Eight quantum particles joined as a 3-clique with a tail of five: bounds from springs

Eight distinguishable particles of mass 1 move in the two-dimensional continuum at zero total momentum. They are bonded along 12, 13, 23, 34, 45, 56, 67, 78, and H = Σpᵢ²/2mᵢ + Σ_bonds v(r), with ħ = 1. Bound the ground-state energy E for v = −1/√r and v = r.

Bounds are rounded outwards (lower ones down, upper ones up), and the constants in their formulas in the safe direction. Percentages come from the printed numbers.

If the kinetic energy is at least Σap², with each p conjugate to its bond, then E is at least the sum of the lowest levels e(a) of ap² + v. The naive split divides each particle's 1/2m equally among its bonds. Any springs kr²/2 on the bonds give a split that wastes nothing: if their ground state has ⟨r²⟩ = D on a bond, then a = kD²/2 and p = Σₗ⟨rₗ·r⟩pₗ/⟨r²⟩ (optimized Hall–Post). In the tables D, a and e are rounded down in turn, and sums count each bond of a row. For k = 1 the normal modes' z = ω² solve (z − 3)(z⁶ − 13z⁵ + 64z⁴ − 148z³ + 161z² − 71z + 8) = 0, and are 0.167, 0.728, 1.64, 2.67, 3, 3.56, 4.23, so Σω = ΣD ≈ 9.852.
bonds | naive a | D | a
12 | 1/4 + 1/4 = 1/2 | 1.15470 | 0.66666
13, 23 | 1/4 + 1/6 = 5/12 | 1.11707 | 0.62392
34 | 1/6 + 1/4 = 5/12 | 1.25054 | 0.78192
45 | 1/4 + 1/4 = 1/2 | 1.27812 | 0.81679
56 | 1/4 + 1/4 = 1/2 | 1.28287 | 0.82287
67 | 1/4 + 1/4 = 1/2 | 1.29382 | 0.83698
78 | 1/4 + 1/2 = 3/4 | 1.35821 | 0.92236

For v = −1/√r, scaling gives e(a) ≥ −0.645655/a^(1/3). The best springs obey k ∝ 1/D^(5/4), solved by iteration (0.06 s) and rounded.
bond | naive e | e at k = 1 | tuned k | D | a | e
12 | −0.8135 | −0.73910 | 0.95 | 1.1744 | 0.6551 | −0.74342
13 (×2) | −0.8645 | −0.75560 | 1 | 1.1291 | 0.6374 | −0.75024
34 | −0.8645 | −0.70084 | 0.73 | 1.4522 | 0.7697 | −0.70453
45 | −0.8135 | −0.69072 | 0.67 | 1.5575 | 0.8126 | −0.69190
56 | −0.8135 | −0.68901 | 0.65 | 1.5907 | 0.8223 | −0.68917
67 | −0.8135 | −0.68512 | 0.63 | 1.6330 | 0.8400 | −0.68430
78 | −0.7107 | −0.66329 | 0.55 | 1.8251 | 0.9160 | −0.66482
Summing over bonds gives E ≥ −6.5582 (naive), −5.67928 (k = 1) and −5.67862 (tuned k). Parabolas α + 0.105 kr²/2 that touch v lie above it, so envelope theory gives Σα + Σω ≤ −6.9239 + 8.5443 × √0.105, and E ≤ −4.1552. A Gaussian with variances sD has ⟨H⟩ ≤ 2.1361/s − 7.5658/s^(1/4), so E ≤ −5.4488 at s = 1.18. Write it as exp(−ρ²/4s). Any function of this hyperradius ρ sees at most −0.61032∇² − 14.300/√ρ in 14 dimensions, the operator that reproduces those terms, so E ≤ −5.4870.
Thus −5.67862 ≤ E ≤ −5.4870. Relative to the best upper bound, the three splits fall short by 20%, 3.5% and 3.5%, and the envelope misses by 24%. Tuning the springs closes under 1% of the gap left at k = 1.

For v = r, scaling gives e(a) ≥ 1.73721 a^(1/3). The best springs obey k ∝ 1/√D, solved by iteration (0.06 s) and rounded.
bond | naive e | e at k = 1 | tuned k | D | a | e
12 | 1.378 | 1.51758 | 0.98 | 1.16247 | 0.66215 | 1.51415
13 (×2) | 1.297 | 1.48443 | 1 | 1.12074 | 0.62802 | 1.48768
34 | 1.297 | 1.60044 | 0.93 | 1.29405 | 0.77867 | 1.59822
45 | 1.378 | 1.62388 | 0.92 | 1.33229 | 0.81649 | 1.62368
56 | 1.378 | 1.62790 | 0.91 | 1.34433 | 0.82228 | 1.62751
67 | 1.378 | 1.63715 | 0.91 | 1.35723 | 0.83814 | 1.63791
78 | 1.578 | 1.69103 | 0.88 | 1.44669 | 0.92088 | 1.69012
Summing over bonds gives E ≥ 10.981 (naive), 12.66684 (k = 1) and 12.66695 (tuned k). Parabolas α + 0.927 kr²/2 that touch v lie above it, so envelope theory gives Σα + Σω ≤ 4.594 + 9.542 × √0.927, and E ≤ 13.782. A Gaussian with variances sD has ⟨H⟩ ≤ 2.38535/s + 11.2981 √s, so E ≤ 12.715 at s = 0.563. Functions of its hyperradius see at most −0.681529∇² + 3.07391 ρ in 14 dimensions, so E ≤ 12.705.
Thus 12.66695 ≤ E ≤ 12.705. Relative to the best upper bound, the three splits fall short by 14%, 0.30% and 0.30%, and the envelope misses by 8.5%. Tuning the springs closes under 1% of the gap left at k = 1.